Bounds on CH₂⁶⁺ (equilateral triangle, R = 0.6 bohr) carried over from other molecules

Two electrons move in the continuum around fixed nuclei: C, H(1) and H(2) form an equilateral triangle of side R, where R = 0.6. In atomic units Ĥ = h₁ + h₂ + 1/r₁₂, with h = −∇²/2 − 6/r_C − 1/r_H(1) − 1/r_H(2). Energies omit the nuclear repulsion, 1/0.6 + 2·6/0.6 ≈ 21.667. The point group is C2v, with C at (0, 0, 0.13), H(1) at (0, 0.30, −0.39) and H(2) at (0, −0.30, −0.39). How well do certified results for other charges and sizes bound the energy E of its lowest singlet and triplet, with no new integral?

Bounds are rounded outwards (lower ones down, upper ones up), with L/κ and its weighted sum rounded down and the cost of missing charge up. Percentages come from the printed numbers.

Let another molecule have the certified lower bound L, and fit on some of these centres when enlarged κ times. Scaling gives κT − ΣZ/r + 1/r₁₂ ≥ L/κ with its charges Z, where T is the kinetic energy. Averaging over equivalent placings shares those charges out. From a library of solved molecules of comparable charge and size, a linear program picks some, with weights w that use no more repulsion than Ĥ has (Σw ≤ 1), and leave a share t = 1 − Σwκ ≥ 0 of T. If charges totalling z are missing once w is rounded down, they and tT are bounded like a hydrogenic atom, which costs z²/t for singlets and 5z²/(8t) for triplets. Then E is at least Σ wL/κ less that cost. Each row names a molecule, its charges and the centres that it is put on, and κ is the first two centres' distance here over that in the molecule (rounded up if irrational).

singlets of diatomics | L | κ | Z at C | Z at H(1) | L/κ | w
BH⁴⁺ (5, 1) on C, H(1) | −24.552 | 0.6/0.8 = 0.75 | 5 | 0.5 | −32.736 | 1/3
CLi⁷⁺ (6, 3) on C, H(1) | −42.798 | 0.6/0.6 = 1 | 6 | 1.5 | −42.798 | 0.5
OH⁷⁺ (8, 1) on C, H(1) | −64.160 | 0.6/0.4 = 1.5 | 8 | 0.5 | −42.774 | 1/6
weighted sum |  | 1 | 6 | 1 | −39.4400 | 1

No charge is missing, so E ≥ −39.4400.

singlets of up to three centres | L | κ | Z at C | Z at H(1) | L/κ | w
CLi⁷⁺ (6, 3) on C, H(1) | −42.798 | 0.6/0.6 = 1 | 6 | 1.5 | −42.798 | 0.31
OHe⁸⁺ (8, 2) on C, H(1) | −69.281 | 0.6/0.4 = 1.5 | 8 | 1 | −46.188 | 0.04
FH⁸⁺ (9, 1) on C, H(1) | −80.543 | 0.6/0.4 = 1.5 | 9 | 0.5 | −53.696 | 0.31
LiH₂³⁺ (3, 1, 1) on C, H(1), H(2) | −10.581 | 0.6/1.25 = 0.48 | 3 | 1 | −22.044 | 0.337
weighted sum |  | 0.99676 | 5.981 | 0.997 | −39.1895 | 0.997

With z = 0.019 + 2·0.003 and t = 0.00324, E ≥ −39.1895 − 0.1930 = −39.3825. From above, the library's best singlet trial function for this shape, that of LiH₂³⁺ (3, 1, 1) on C, H(1), H(2), with κ = 0.48, has T ≤ 7.162, 1/r₁₂ ≤ 1.537 and Σ1/r ≥ 5.273 at C and 1.728 at H(1)/H(2), so E ≤ 7.162/0.48² + (1.537 − 6·5.273 − 2·1.728)/0.48 ≤ −38.825.

triplets of diatomics | L | κ | Z at C | Z at H(1) | L/κ | w
BH⁴⁺ (5, 1) on C, H(1) | −17.442 | 0.6/0.8 = 0.75 | 5 | 0.5 | −23.256 | 0.4
CLi⁷⁺ (6, 3) on C, H(1) | −33.921 | 0.6/0.6 = 1 | 6 | 1.5 | −33.921 | 0.4
OHe⁸⁺ (8, 2) on C, H(1) | −48.950 | 0.6/0.4 = 1.5 | 8 | 1 | −32.634 | 0.2
weighted sum |  | 1 | 6 | 1 | −29.3976 | 1

No charge is missing, so E ≥ −29.3976.

triplets of up to three centres | L | κ | Z at C | Z at H(1) | L/κ | w
LiH₂³⁺ (3, 1, 1) on C, H(1), H(2) | −8.591 | 0.6/1.25 = 0.48 | 3 | 1 | −17.898 | 0.834
BeH₂⁴⁺ (4, 1, 1) on C, H(1), H(2) | −14.290 | 0.6/0.8 = 0.75 | 4 | 1 | −19.054 | 0.165
weighted sum |  | 0.52407 | 3.162 | 0.999 | −18.0709 | 0.999

With z = 2.838 + 2·0.001 and t = 0.47593, E ≥ −18.0709 − 10.5919 = −28.6628. From above, the library's best triplet trial function for this shape, that of BeH₂⁴⁺ (4, 1, 1) on C, H(1), H(2), with κ = 0.75, has T ≤ 11.426, 1/r₁₂ ≤ 1.013 and Σ1/r ≥ 5.254 at C and 2.854 at H(1)/H(2), so E ≤ 11.426/0.75² + (1.013 − 6·5.254 − 2·2.854)/0.75 ≤ −27.979.

Solving this system directly shows the losses. In brackets is each bound's distance from the direct upper bound, relative to the ionization energy (the ion's ground energy, from a separate trial function, less this level's upper bound: −21.364 + 39.138 = 17.774 for ¹A₁, −21.364 + 28.239 = 6.875 for ³A₁):

spin | direct enclosure | direct, without electron repulsion | carried lower bounds | carried upper bound
singlet | [−39.1380862, −39.1380595] | −42.734 (20%) | −39.4400 (1.7%), −39.3825 (1.4%) | −38.825 (1.8%)
triplet | [−28.240121, −28.239706] | −29.699 (21%) | −29.3976 (17%), −28.6628 (6.2%) | −27.979 (3.8%)

The carried bounds alone put the triplet at least 10.1622 above the singlet.